Ising model on the checkerboard lattice, with J₁, J₂, J₂′, J₃, J₄ and J₅′

The infinite checkerboard lattice consists of the integer points (x, y) with x + y odd, with metric R² = x² + y². Only symmetries that also keep the grid of points with x and y both even count. Each site has a spin σ = ±1, and H = Σ J σᵢσⱼ, counting each pair once, with couplings labelled by symmetry class.

class | R² | example | pairs per site
1 | 2 | (1,0) to (0,1) | 2
2 | 4 | (−1,0) to (1,0) | 1
2′ | 4 | (0,1) to (2,1) | 1
3 | 8 | (−1,0) to (1,2) | 2
4 | 10 | (3,0) to (0,1) | 4
5′ | 16 | (0,1) to (4,1) | 1

Bound the ground-state energy per site, E₀, for (J₁, J₂, J₂′, J₃, J₄, J₅′) = (10, 10, 2, 5, 2, 10), (−4, −1, 2, −1, 1, 1), (3, 1, 2, −1, −1, −3) and (3, −1, 1, −1, 1, 1).

With spatial averages C = ⟨σᵢσⱼ⟩, the energy per site is E = 2J₁C₁ + J₂C₂ + J₂′C₂′ + 2J₃C₃ + 4J₄C₄ + J₅′C₅′. An inequality that holds in every state of a small cluster can be averaged over all the cluster's symmetry images. That makes it a linear constraint on these moments in any configuration, periodic or not. Below, a, b, c, … are the values on a cluster's sites, in order, and brackets give the classes of their pairs. Each step adds a constraint that the last optimum violates, and minimizes E again. The steps were picked from a wider search, with the final certificate known.

For (10, 10, 2, 5, 2, 10), E = 20C₁ + 10C₂ + 2C₂′ + 10C₃ + 8C₄ + 10C₅′. Term by term, E ≥ −60 at the moments (C₁, C₂, C₂′, C₃, C₄, C₅′) = (−1, −1, −1, −1, −1, −1).
On the right triangle a (−1,0), b (1,0), c (0,1) [ac, bc in class 1; ab in 2], ⟨(a+b+c)²⟩ = 3 + 4C₁ + 2C₂ ≥ 1, as the sum is odd, so L₁ = 1 + 2C₁ + C₂ ≥ 0. It was −2 at the last optimum; now linear programming gives E ≥ −40 at (−1, 1, −1, −1, −1, −1).
On the right triangle a (0,−1), b (−2,1), c (2,1) [ab, ac in 3; bc in 5′], (a+b+c)² ≥ 1 gives L₂ = 1 + 2C₃ + C₅′ ≥ 0. It was −2; now E ≥ −30 at (−1, 1, −1, 0, −1, −1).
On (1,0), (0,1), (4,1) [ab in 1; ac in 4; bc in 5′], (a+b+c)² ≥ 1 gives L₃ = 1 + C₁ + C₄ + C₅′ ≥ 0. It was −2; now E ≥ −25 at (0, −1, −1, −1/2, −1, 0).
On (0,−1), (3,0), (0,1) [ac in 2; ab, bc in 4], (a+b+c)² ≥ 1 gives L₄ = 1 + C₂ + 2C₄ ≥ 0. It was −2; now E ≥ −22 at (0, −1, −1, 0, 0, −1).
On (−1,0), (1,0), (1,2) [ab in 2; bc in 2′; ac in 3], (a+b+c)² ≥ 1 gives L₅ = 1 + C₂ + C₂′ + C₃ ≥ 0. It was −1; now E ≥ −20 at (−1, 1, −1, −1, −1, 1).
The certificate is E + 20 = 7L₁ + 4L₂ + 6L₃ + L₄ + 2L₅, in which no term is negative. From above, a search of periodic cells suggests σ = −1 only at (−1,−2), (3,−2), (−2,−1), (4,−1), (1,0), (5,0), (0,1), (2,1), (1,2), (5,2), (−2,3), (4,3), (−1,4), (3,4), (0,5), (2,5), with periods (8,0), (0,8) (32-site 4×4 cell). Per cell 32 of 64, 32 of 32, 16 of 32, 32 of 64, 64 of 128 and 32 of 32 pairs are antiparallel, and the moments are (0, −1, 0, 0, 0, −1), so E₀ = −20.
Relative to the ordering energy (a uniformly random configuration’s energy minus this one’s), 20, the gap went 200%, 100%, 50%, 25%, 10%, 0, and dropping one constraint reopens it to 70% (L₁), 40% (L₂), 50% (L₃), 10% (L₄) or 10% (L₅). The simpler choice of σ = −1 only where 3x + y ≡ 1, 3 mod 8 (8-site cell) has moments (−1/2, 0, 0, 0, 1/2, −1), so the certificate's nonzero terms are L₄ = 2 and L₅ = 1, and it lies 2 + 2·1 = 4 above the lower bound.

For (−4, −1, 2, −1, 1, 1), E = −8C₁ − C₂ + 2C₂′ − 2C₃ + 4C₄ + C₅′. With L₁ to L₅, E ≥ −18 at (1, 1, −1, 1, −1, −1).
On (1,0), (0,1), (2,1) [ab, ac in 1; bc in 2′], (b+c−a)² ≥ 1 gives L₆ = 1 − 2C₁ + C₂′ ≥ 0. It was −2; now E ≥ −14 at (1, 1, 1, 1, −1, −1).
On (−2,−1), (1,0), (0,1) [bc in 1; ac in 3; ab in 4], (a+b−c)² ≥ 1 gives L₇ = 1 − C₁ − C₃ + C₄ ≥ 0. It was −2; now E ≥ −8 at (1, 1, 1, 0, 0, −1).
On (1,0), (3,0), (0,1) [ac in 1; ab in 2; bc in 4], (b+c−a)² ≥ 1 gives L₈ = 1 − C₁ − C₂ + C₄ ≥ 0. It was −1; now E ≥ −7 at (1, 0, 1, 0, 0, −1).
The certificate is E + 7 = (1/2)L₂ + 2L₆ + 3L₇ + L₈ + (1/2)(1 + C₅′). Take σ = −1 only where x − y ≡ 1, 3 mod 8 (8-site cell). Per cell 4 of 16, 4 of 8, 4 of 8, 8 of 16, 24 of 32 and 8 of 8 pairs are antiparallel, and the moments are (1/2, 0, 0, 0, −1/2, −1), so E₀ = −7.
Relative to the ordering energy, 7, the gap went 157%, 100%, 14%, 0, and dropping one constraint reopens it to 4.8% (L₂), 57% (L₆), 43% (L₇) or 14% (L₈). The simpler choice of σ = +1 everywhere has moments (1, 1, 1, 1, 1, 1), so the certificate's nonzero terms are L₂ = 4 and 1 + C₅′ = 2, and it lies (1/2)·4 + (1/2)·2 = 3 above the lower bound.

For (3, 1, 2, −1, −1, −3), E = 6C₁ + C₂ + 2C₂′ − 2C₃ − 4C₄ − 3C₅′. With L₁ to L₈, E ≥ −16 at (−1, 1, −1, 1, 1, 1).
On the sites of L₇, (b+c−a)² ≥ 1 gives L₉ = 1 + C₁ − C₃ − C₄ ≥ 0. It was −2; now E ≥ −12 at (−1, 1, −1, −1, 1, 1).
On the sites of L₆, (a+b+c)² ≥ 1 gives L₁₀ = 1 + 2C₁ + C₂′ ≥ 0. It was −2; now E ≥ −28/3 at (−1/3, −1/3, −1/3, −1/3, 1, 1).
On the sites of L₄, (a−b+c)² ≥ 1 gives L₁₁ = 1 + C₂ − 2C₄ ≥ 0. It was −4/3; now E ≥ −8 at (−1, 1, 1, −1, 1, 1).
The certificate is E + 8 = 2L₉ + 2L₁₀ + L₁₁ + 3(1 − C₅′). Take σ = −1 only where x − y ≡ 1 mod 4 (4-site √2×√2 cell). Per cell 4 of 8, 4 of 4, 4 of 4, 0 of 8, 8 of 16 and 0 of 4 pairs are antiparallel, and the moments are (0, −1, −1, 1, 0, 1), so E₀ = −8.
Relative to the ordering energy, 8, the gap went 100%, 50%, 17%, 0, and dropping one constraint reopens it to 50% (L₉), 50% (L₁₀) or 17% (L₁₁). The simpler choice of σ = −1 only where x ≡ 1 mod 2 (2-site cell) has moments (−1, 1, 1, 1, −1, 1), so the certificate's nonzero term is L₁₁ = 4, and it lies 4 above the lower bound.

For (3, −1, 1, −1, 1, 1), E = 6C₁ − C₂ + C₂′ − 2C₃ + 4C₄ + C₅′. With L₁ to L₁₁, E ≥ −11 at (−1, 1, 1, 1, −1, 1).
The certificate is E + 11 = L₃ + L₁₀ + 3(1 + C₁) + (1 − C₂) + 2(1 − C₃) + 3(1 + C₄). Take σ = −1 only where x ≡ 1 mod 2 (2-site cell). Per cell 4 of 4, 0 of 2, 0 of 2, 0 of 4, 8 of 8 and 0 of 2 pairs are antiparallel, which matches the optimum, so E₀ = −11.
Relative to the ordering energy, 11, dropping one constraint reopens the gap to 18% (L₃) or 18% (L₁₀). For general couplings the multipliers are J₅′ on L₃, J₂′ on L₁₀, 2J₁ − 2J₂′ − J₅′ on (1 + C₁), −J₂ on (1 − C₂), −2J₃ on (1 − C₃) and 4J₄ − J₅′ on (1 + C₄). Varying J₂′ alone, the proof holds for 0 ≤ J₂′ ≤ 5/2.

The searches whose results were kept took 0.03 s, with candidate clusters and inequalities already listed.